Contact forces on a line: energy bounds for AAB, AAC and AABC with masses 1 : 2 : 1

Particles on a continuous line, at zero total momentum, have H = Σpᵢ²/2mᵢ − Σgᵢⱼ δ(xᵢ − xⱼ), with ħ = 1, masses m_A = 1, m_B = 2 and m_C = 1, and couplings g_AA = 3, g_AB = 3, g_AC = 2 and g_BC = 2. Like particles are bosons. Bound the bottom E of the spectrum of AAB, AAC and AABC, and test its stability.

Bounds given as decimals are rounded outwards (lower ones down, upper ones up), and decimal values of ε down. Percentages come from the printed numbers.

Pairs. If the kinetic energy is shared out as Σaᵢⱼpᵢⱼ², with pᵢⱼ conjugate to xᵢ − xⱼ, each attractive pair contributes at least −g²/4a. With μ the reduced mass, the naive a = 1/[2μ(N − 1)], for N particles, drops the pairs' overall motion, and Hall and Post's a = (mᵢ + mⱼ)/(2μΣm) does not. Their optimized version also mixes spectators' momenta into each pᵢⱼ (particles are numbered alphabetically). Percentages are gaps to the best upper bound, relative to its size.
For AAB, the attractive pairs AA and AB get a = (1/2, 3/8) and E ≥ −9/2 + 2 × (−6) = −33/2 (50%), or a = (1/2, 9/16) and E ≥ −9/2 + 2 × (−4) = −25/2 (14%). With p₁₂ = (p₁ − p₂)/2 and p₁₃ = (p₁ − p₃)/2 − (1/8)p₂, the shares can be a = (0.5867, 0.5289), rounded down, and E ≥ −12.35 (12%).
For AAC, the attractive pairs AA and AC get a = (1/2, 1/2) and E ≥ −9/2 + 2 × (−2) = −17/2 (53%), or a = (2/3, 2/3) and E ≥ −27/8 + 2 × (−3/2) = −51/8 (15%). With p₁₂ = (p₁ − p₂)/2 and p₁₃ = (p₁ − p₃)/2 + (1/10)p₂, the shares can be a = (0.8125, 0.5859), rounded down, and E ≥ −6.183 (12%).
For AABC, the attractive pairs AA, AB, AC and BC get a = (1/3, 1/4, 1/3, 1/4) and E ≥ −27/4 + 2 × (−9) + 2 × (−3) − 4 = −139/4 (86%), or a = (2/5, 9/20, 2/5, 9/20) and E ≥ −45/8 + 2 × (−5) + 2 × (−5/2) − 20/9 = −1645/72 (22%). With p₁₂ = (p₁ − p₂)/2, p₁₃ = (p₁ − p₃)/2 − (1/8)(p₂ + p₄), p₁₄ = (p₁ − p₄)/2 + (1/12)(p₂ + p₃) and p₃₄ = (p₃ − p₄)/2 + (1/5)(p₁ + p₂), the shares can be a = (0.5067, 0.4593, 0.3870, 0.3573), rounded down, and E ≥ −22.21 (19%).

Orderings. Cut space into the orderings of the particles, and split each contact's g into shares y and y′ for the two orderings that meet there. In one ordering, give the particles numbers u that step up by y from left to right. Completing the squares |∂ᵢΨ + 2mᵢuᵢΨ|², with Σmu shifted to 0, absorbs those shares and leaves the energy ε = −2[Σmu² − (Σmu)²/Σm], so E ≥ min ε. One choice is y = g/2. Another is Barta's, 2mᵢuᵢ = −∂ᵢ ln ψ for ψ = exp(−Σκᵢⱼ|xᵢ − xⱼ|) with κ = μg, and then ε is ψ's local energy. Mirror images are counted together.
For AAB, κ = 3/2 (AA) and 2 (AB).
ordering | ε for y = g/2 | 2mu from ψ | its ε
AAB | −99/8 | −7/2, −1/2, 4 | −41/4
ABA | −9 | −7/2, 0, 7/2 | −49/4
Halving is limited by AAB, where u = (0, 3/2, 3) and E ≥ −2[81/4 − (15/2)²/4] = −99/8 (13%). Barta's choice is limited by ABA, and gives E ≥ −49/4 (11%).
For AAC, κ = 3/2 (AA) and 1 (AC).
ordering | ε for y = g/2 | 2mu from ψ | its ε
AAC | −19/3 | −5/2, 1/2, 2 | −21/4
ACA | −4 | −5/2, 0, 5/2 | −25/4
Halving is limited by AAC, where u = (0, 3/2, 5/2) and E ≥ −2[17/2 − 4²/3] = −19/3 (14%). Barta's choice is limited by ACA, and gives E ≥ −25/4 (13%).
For AABC, κ = 3/2 (AA), 2 (AB), 1 (AC) and 4/3 (BC).
ordering | ε for y = g/2 | 2mu from ψ | its ε
AABC | −98/5 | −9/2, −3/2, 8/3, 10/3 | −223/12
AACB | −88/5 | −9/2, −3/2, 2/3, 16/3 | −223/12
ABAC | −19 | −9/2, −4/3, 5/2, 10/3 | −77/4
ABCA | −68/5 | −9/2, −4/3, 4/3, 9/2 | −259/12
ACAB | −19 | −9/2, −4/3, 1/2, 16/3 | −73/4
BAAC | −128/5 | −16/3, −1/2, 5/2, 10/3 | −191/12
Halving is limited by BAAC, where u = (0, 3/2, 3, 4) and E ≥ −2[109/4 − (17/2)²/5] = −128/5 (37%). Barta's choice is limited by ABCA, and gives E ≥ −259/12 (15%).

Best shares. Maximizing min ε, with y + y′ ≥ g at each contact, is a convex problem, whose solution is rounded here. The last column compares its multipliers with the orderings' probabilities in the best one-term trial state, each rounded so that they add up to 1. For AAB:
ordering | y | ε | probability
AAB | 1.5, 1.342 | −11.01 | 0.613 / 0.631
ABA | 1.658, 1.658 | −11.00 | 0.387 / 0.369
So E ≥ −11.01, and with six decimals in y, E ≥ −11.001 (0.12%, 0.05 s).
For AAC:
ordering | y | ε | probability
AAC | 1.5, 0.822 | −5.545 | 0.692 / 0.704
ACA | 1.178, 1.178 | −5.551 | 0.308 / 0.296
So E ≥ −5.551, and with six decimals in y, E ≥ −5.5468 (0.099%, 0.01 s).
For AABC:
ordering | y | ε | probability
AABC | 1.5, 1.429, 1 | −18.74 | 0.204 / 0.203
AACB | 1.5, 1.095, 1 | −18.73 | 0.127 / 0.129
ABAC | 1.756, 1.571, 0.57 | −18.75 | 0.210 / 0.207
ABCA | 1.741, 1, 1.43 | −18.74 | 0.175 / 0.164
ACAB | 1.438, 0.905, 1.259 | −18.75 | 0.130 / 0.132
BAAC | 1.244, 1.5, 0.562 | −18.74 | 0.154 / 0.165
So E ≥ −18.75, and with six decimals in y, E ≥ −18.735 (0.12%, 0.03 s).

Upper bounds. The state exp(−Σ c × gap between neighbours) is continuous if each rate c depends only on the two groups that the gap separates, and an ordering then has weight Π1/c, as does its mirror image.
For AAB, ψ has c = 7/2 (A|AB) and 4 (B|AA), and the weighted mean of its ε gives E ≤ −483/44. Rates (3.5, 4.1) give −10.984, and a sum of six such terms gives −10.988 (0.2 s).
For AAC, ψ has c = 5/2 (A|AC) and 2 (C|AA), and the weighted mean of its ε gives E ≤ −155/28. Rates (2.5, 2.1) give −5.5387, and a sum of six such terms gives −5.5413 (0.2 s).
For AABC, ψ has c = 9/2 (A|ABC), 16/3 (B|AAC), 10/3 (C|AAB), 6 (AA|BC) and 35/6 (AB|AC), and the weighted mean of its ε gives E ≤ −18.67. Rates (4.4, 5.5, 3.5, 6, 5.9) give −18.698, and a sum of six such terms gives −18.712 (3.3 s).

Result. The same method bounds the fragments, whose energies are the break-up thresholds. For AAB, −11.001 ≤ E ≤ −10.988. The thresholds obey E(AB) ≥ −3 and E(AA) ≥ −9/4, so AAB is stable by at least 7.9. For AAC, −5.5468 ≤ E ≤ −5.5413. The thresholds obey E(AA) ≥ −9/4 and E(AC) ≥ −1, so AAC is stable by at least 3.2. For AABC, −18.735 ≤ E ≤ −18.712. The thresholds obey E(AAB) ≥ −11.001, E(ABC) ≥ −6.889, E(AAC) ≥ −5.547 and E(AC) + E(AB) ≥ −4.000, and the rest are no lower than the last, so AABC is stable by at least 7.7.